The 2pσ level of NeF¹⁸⁺ at R = 1.5 bohr

An electron in ℝ³ has H = −½Δ − 10/r_A − 9/r_B in atomic units, with A and B fixed 1.5 apart. In ξ = (r_A+r_B)/1.5 and η = (r_B−r_A)/1.5, 2pσ has axial angular momentum m = 0, no node in ξ and one node in η. We enclose the 2pσ eigenvalue E.

Bounds are rounded outwards (lower ones down, upper ones up). Gaps and percentages come from the printed numbers, unless stated otherwise.

At R = 0 the level is the 2p state of charge 19, at −361/8. 1sσ and 2pσ never cross, so at large R they end at −50 (n = 1 on A) and −81/2 (n = 1 on B), 2pσ with parabolic numbers n₁ = 0, n₂ = 0. The multipole series −81/2 − 10/R estimates −47.1667, without proof.

With E = −(8/9)p², 2r_Ar_B(H−E) splits into
X = −∂(ξ²−1)∂ + p²(ξ²−1) − 28.5ξ on ξ > 1 and Y = −∂(1−η²)∂ + p²(1−η²) − 1.5η on |η| < 1.
Let α be X's lowest eigenvalue, and β Y's second. Both grow with p, and they cancel at the p of 2pσ. So any p and λ with α ≥ λ ≥ −β prove E ≥ −(8/9)p², and the reverse inequalities prove the reverse.

For a lower bound take p = 7.3 and λ = −14.9, and put ν = 28.5/2p = 285/146 and x = 14.6(ξ−1). Expand in Laguerre functions, f = e^(−x/2) Σ cₖLₖ(x). X is the diagonal 29.2(k+1/2) − ν(ν−1) − 28.5, plus D†D with D = x d/dx + x/2 − 139/146. D†D is a sum of squares that link neighbouring k. Dropping the squares that reach k ≥ 2 can only lower X + 14.9. It leaves a diagonal tail ≥ 57.5 and this form, exact in the proof and rounded here:
−0.8585c₀² + 28.34c₁² + (0.9521c₀ + c₁)².
Gaussian elimination, here and below on the exact form, gives the pivots 0.0479 (c₀), 10.4 (c₁). Each negative one counts an eigenvalue under λ, and with no negative pivot, α ≥ −14.9.

On series Σ (2l+1)uₗPₗ(η) of Legendre polynomials, Y − 14.9 has the form Σ [(2l+1)(l²+l−16.4)uₗ² + 1.5(l+1)(uₗ−uₗ₊₁)² + 53.29(l+1)(l+2)(uₗ−uₗ₊₂)²/(2l+3)]. Dropping the squares that reach l ≥ 9 leaves a tail ≥ 73.6 and this symmetric 9×9 band matrix:
l | diagonal | to l+1 | to l+2 | pivot
0 | 20.63 | −1.5 | −35.53 | 20.6
1 | 25.25 | −3 | −63.95 | 25.1
2 | 82.38 | −4.5 | −91.35 | 20.0
3 | 162.1 | −6 | −118.4 | −18.1
4 | 282.6 | −7.5 | −145.3 | 327
5 | 456.7 | −9 | −172.2 | 163
6 | 696.6 | −10.5 | −198.9 | 239
7 | 788.7 | −12 | – | 332
8 | 1156 | – | – | 869
With one negative pivot, β ≥ 14.9 and E ≥ −(8/9)(7.3)² ≥ −47.37.

For an upper bound keep every square, but set the coefficients with k ≥ 2 or l ≥ 9 to zero, which can only raise α and β. At p = 7.25, λ = −14.9 and ν = 57/29, X + 14.9 gives
−0.9977c₀² + 28.00c₁² + (0.9655c₀ + c₁)² + (−0.03448c₁)²,
which is about −0.066 at (c₀, c₁) = (1, 0), so α < −14.9. Y − 14.9 gives Σ [(2l+1)(l²+l−16.4)uₗ² + 1.5(l+1)(uₗ−uₗ₊₁)² + 52.5625(l+1)(l+2)(uₗ−uₗ₊₂)²/(2l+3)]:
l | diagonal | to l+1 | to l+2 | pivot
0 | 20.14 | −1.5 | −35.04 | 20.1
1 | 24.38 | −3 | −63.08 | 24.3
2 | 80.65 | −4.5 | −90.11 | 18.4
3 | 159.6 | −6 | −116.8 | −24.2
4 | 279.4 | −7.5 | −143.4 | 247
5 | 452.7 | −9 | −169.8 | 112
6 | 691.9 | −10.5 | −196.2 | −22.7
7 | 1009 | −12 | – | 7570
8 | 1416 | – | – | 1573
With 2 negative pivots, β < 14.9 and E < −46.72.

Keeping N Laguerre and L Legendre terms, and tuning p, gives these bounds on E. The spreads are the distances between the two bounds on α, and on β, at the true p.
N | L | α spread | β spread | lower | upper | gap/(−E) | time
0 | 0 | – | – | −175 | none | – | 10 ms
2 | 3 | 2×10⁻⁶ | 19 | −129 | −33 | 204% | 10 ms
2 | 5 | 2×10⁻⁶ | 4 | −64.6 | −44.8 | 42% | 10 ms
2 | 7 | 2×10⁻⁶ | 0.4 | −48.5 | −47.0 | 3.2% | 9 ms
2 | 9 | 2×10⁻⁶ | 0.01 | −47.213 | −47.169 | 0.093% | 9 ms
2 | 11 | 2×10⁻⁶ | 0.0002 | −47.17425 | −47.17361 | 0.0014% | 10 ms
2 | 13 | 2×10⁻⁶ | 2×10⁻⁶ | −47.173672 | −47.173660 | 2.5×10⁻⁵% | 10 ms
3 | 15 | 2×10⁻⁹ | 7×10⁻⁹ | −47.173661599 | −47.173661570 | 6.1×10⁻⁸% | 10 ms
The first row, with no squares, solves 2p + 14.25/p − 203.0625/p² = 28. With long cuts but one whole group of squares omitted, the bound is −155 without p²(1−η²) (229% too low), −56.4 without 1.5(1−η) (20% too low) and −49.6 without D†D (5.1% too low). The estimate −47.1667 was 0.015% too high.

Uncertified, the eigenfunctions of X and Y for 2pσ have ⟨ξ⟩ = 1.073, ⟨ξ²⟩ = 1.157, ⟨η⟩ = −0.925 and ⟨η²⟩ = 0.861. So ⟨1/r_A⟩ = (4/3)(1.073 − 0.925)/(1.157 − 0.861) = 0.667, ⟨1/r_B⟩ = (4/3)(1.073 + 0.925)/(1.157 − 0.861) = 9.00. Their unrounded values give ⟨−½Δ⟩ = 40.5 and, by the virial theorem, dE/dR = 4.5.

Changing the number of η nodes from 1, cuts that reach a gap of 0.01% before rounding give:
level | ξ, η nodes | p | N | L | E
1sσ | 0, 0 | 7.9 | 2 | 11 | [−56.006, −56.003]
2pσ | 0, 1 | 7.3 | 2 | 11 | [−47.175, −47.173]
3dσ | 0, 2 | 4.8 | 3 | 9 | [−20.565, −20.562]
4fσ | 0, 3 | 4.4 | 3 | 10 | [−17.244, −17.243]
5gσ | 0, 4 | 3.4 | 4 | 9 | [−10.285, −10.283]